A four-state model of the dipole moment μ_y of sorbic acid, bounded by hand

Sorbic acid, C₆H₈O₂, has the SMILES C/C=C/C=C/C(=O)O, whose order numbers its heavy atoms. Its heavy atoms are held planar, with these (x, y, z) in Å and their images under x → −x: C1 (0, 0.01, 3.30), C2 (0, 0.51, 1.89), C3 (0, −0.27, 0.79), C4 (0, 0.26, −0.56), C5 (0, −0.50, −1.68), C6 (0, 0.13, −3.01), O7 (0, 1.32, −3.25), O8 (0, −0.80, −4.00), H on C1 (0, −1.09, 3.34), H on C1 (0.88, 0.37, 3.85), H on O8 (0, −0.30, −4.84). The other hydrogens lie on the outer bisectors, with C–H = 1.09 Å. π means odd in x. Take the Coulomb Hamiltonian Ĥ of 10 π electrons (50 more are frozen) in 8 orbitals: π₁² π₂² π₃² π₄² π₅² of Hartree–Fock (RHF) in 6-31G, and the lowest 3 of the 4 virtual π combinations closest to the STO-3G space. A is the dipole moment μ_y, Σqy over all charges q, about the centre of nuclear charge (in D).

Keep only the RHF determinant Φ and the normalized parts π₅² → π₆² of ĤΦ, π₅ → π₇ of AΦ and π₄² → π₆² of ĤΦ. In that order, rounding defines a finite model. With rows separated by semicolons, the energy above Φ's, in 0.01 Eh, is
H = [0, 6, 0, 5; 6, 54, −6, 9; 0, −6, 44, 0; 5, 9, 0, 75],
and A = −0.951 + 0.1B, with
B = [0, 0, 23, 0; 0, −21, 0, 0; 23, 0, −9, 0; 0, 0, 0, −6].
Enclose ⟨B⟩ in the lowest eigenvector ψ of H, whose eigenvalue is E₀. Bounds are rounded outwards.

The bounds on s² and 2sΔ, and the second proof's energy U, are rounded up before they are used. Widths and the percentage come from the printed numbers.

Without its first row and column, H has Gershgorin discs that start at 54 − 6 − 9 = 39, 44 − 6 = 38 and 75 − 9 = 66. By interlacing, its second eigenvalue is at least β = 38. The discs of B give −32 ≤ B ≤ 23. A trial vector with mean energy U and variance σ² is within an angle of ψ whose sine s obeys s² ≤ σ²/(σ² + (β − U)²). If B has mean b and variance Δ² in it, splitting ψ along and across it gives b − 2sΔ − s²(b + 32) ≤ ⟨B⟩ ≤ b + 2sΔ + s²(23 − b).

Φ itself has U = b = 0, σ² = 6² + 5² = 61 and Δ² = 23² = 529. So s² ≤ 61/(61 + 38²) ≈ 0.0406, 2sΔ ≤ 9.27, and ⟨B⟩ lies in [−11, 11].

First-order perturbation theory gives (1, −6/54, 0/44, −5/75), and 20 times that rounds to v = (20, −2, 0, −1). Then v·v = 405, Hv = (−17, 3, 12, 7) and Bv = (0, 42, 460, 6), so U = −353/405 ≈ −0.871605, σ² = 491/405 − U² ≈ 0.45265, b = −90/405 ≈ −0.222 and Δ² = 213400/405 − b² ≈ 526.9. So s² ≤ 0.45265/(0.45265 + 38.872²) ≈ 0.000300, 2sΔ ≤ 0.796, and ⟨B⟩ lies in [−1.1, 0.6].

Correcting each entry but the first by its residual over H_ii − U gives (20, −2 − 1.3/54.9, −12/44.9, −1 − 6.1/75.9), and 5 times that rounds to v = (100, −10, −1, −5). Then v·v = 10126, Hv = (−85, 21, 16, 35) and Bv = (−23, 210, 2309, 30), so U = −8901/10126 ≈ −0.879024, σ² = 9147/10126 − U² ≈ 0.13063, b = −6859/10126 ≈ −0.677 and Δ² = 5377010/10126 − b² ≈ 530.6. So s² ≤ 0.13063/(0.13063 + 38.879²) ≈ 8.65×10⁻⁵, 2sΔ ≤ 0.429, and ⟨B⟩ lies in [−1.11, −0.24].

A second proof needs no gap. If H + λB − L is positive, its mean in ψ gives λ⟨B⟩ ≥ L − E₀ ≥ L − U, with U = −0.879 from the last v. Each L is just under the lowest eigenvalue of H + λB, found numerically, at the best of 12 round λ of each sign. For λ = 0.01 and L = −0.8908 that matrix is [0.8908, 6, 0.23, 5; 6, 54.6808, −6, 9; 0.23, −6, 44.8008, 0; 5, 9, 0, 75.8308]. Eliminating from the last row up, exactly but shown rounded, leaves [0.56112, 5.40657, 0.23; 5.40657, 53.61263, −6; 0.23, −6, 44.8008], then [0.55994, 5.43738; 5.43738, 52.80908], and finally 0.55994 − 5.43738²/52.80908 ≈ 9×10⁻⁵. All pivots are positive, so ⟨B⟩ ≥ (−0.8908 + 0.879)/0.01 = −1.18.

For λ = −0.01 and L = −0.8737 that matrix is [0.8737, 6, −0.23, 5; 6, 55.0837, −6, 9; −0.23, −6, 44.9637, 0; 5, 9, 0, 75.9337]. Eliminating from the last row up, exactly but shown rounded, leaves [0.54447, 5.40738, −0.23; 5.40738, 54.01698, −6; −0.23, −6, 44.9637], then [0.54329, 5.37669; 5.37669, 53.21633], and finally 0.54329 − 5.37669²/53.21633 ≈ 6×10⁻⁵. All pivots are positive, so ⟨B⟩ ≤ (−0.8737 + 0.879)/(−0.01) = −0.53.

The second proof's interval is 1.3 times narrower than the overlap of the first's intervals. Together they put ⟨B⟩ in [−1.1, −0.53], and this model's ⟨A⟩ in [−1.061, −1.004] D. Diagonalization (uncertified) gives E₀ = −0.8810, a second eigenvalue of 40.8 against β = 38, and ⟨B⟩ = −0.853, of whose size the width is 67%. With all ¹A′ states of these orbitals, ⟨A⟩ would be −0.74; the bounds cover neither the truncation nor the rounding.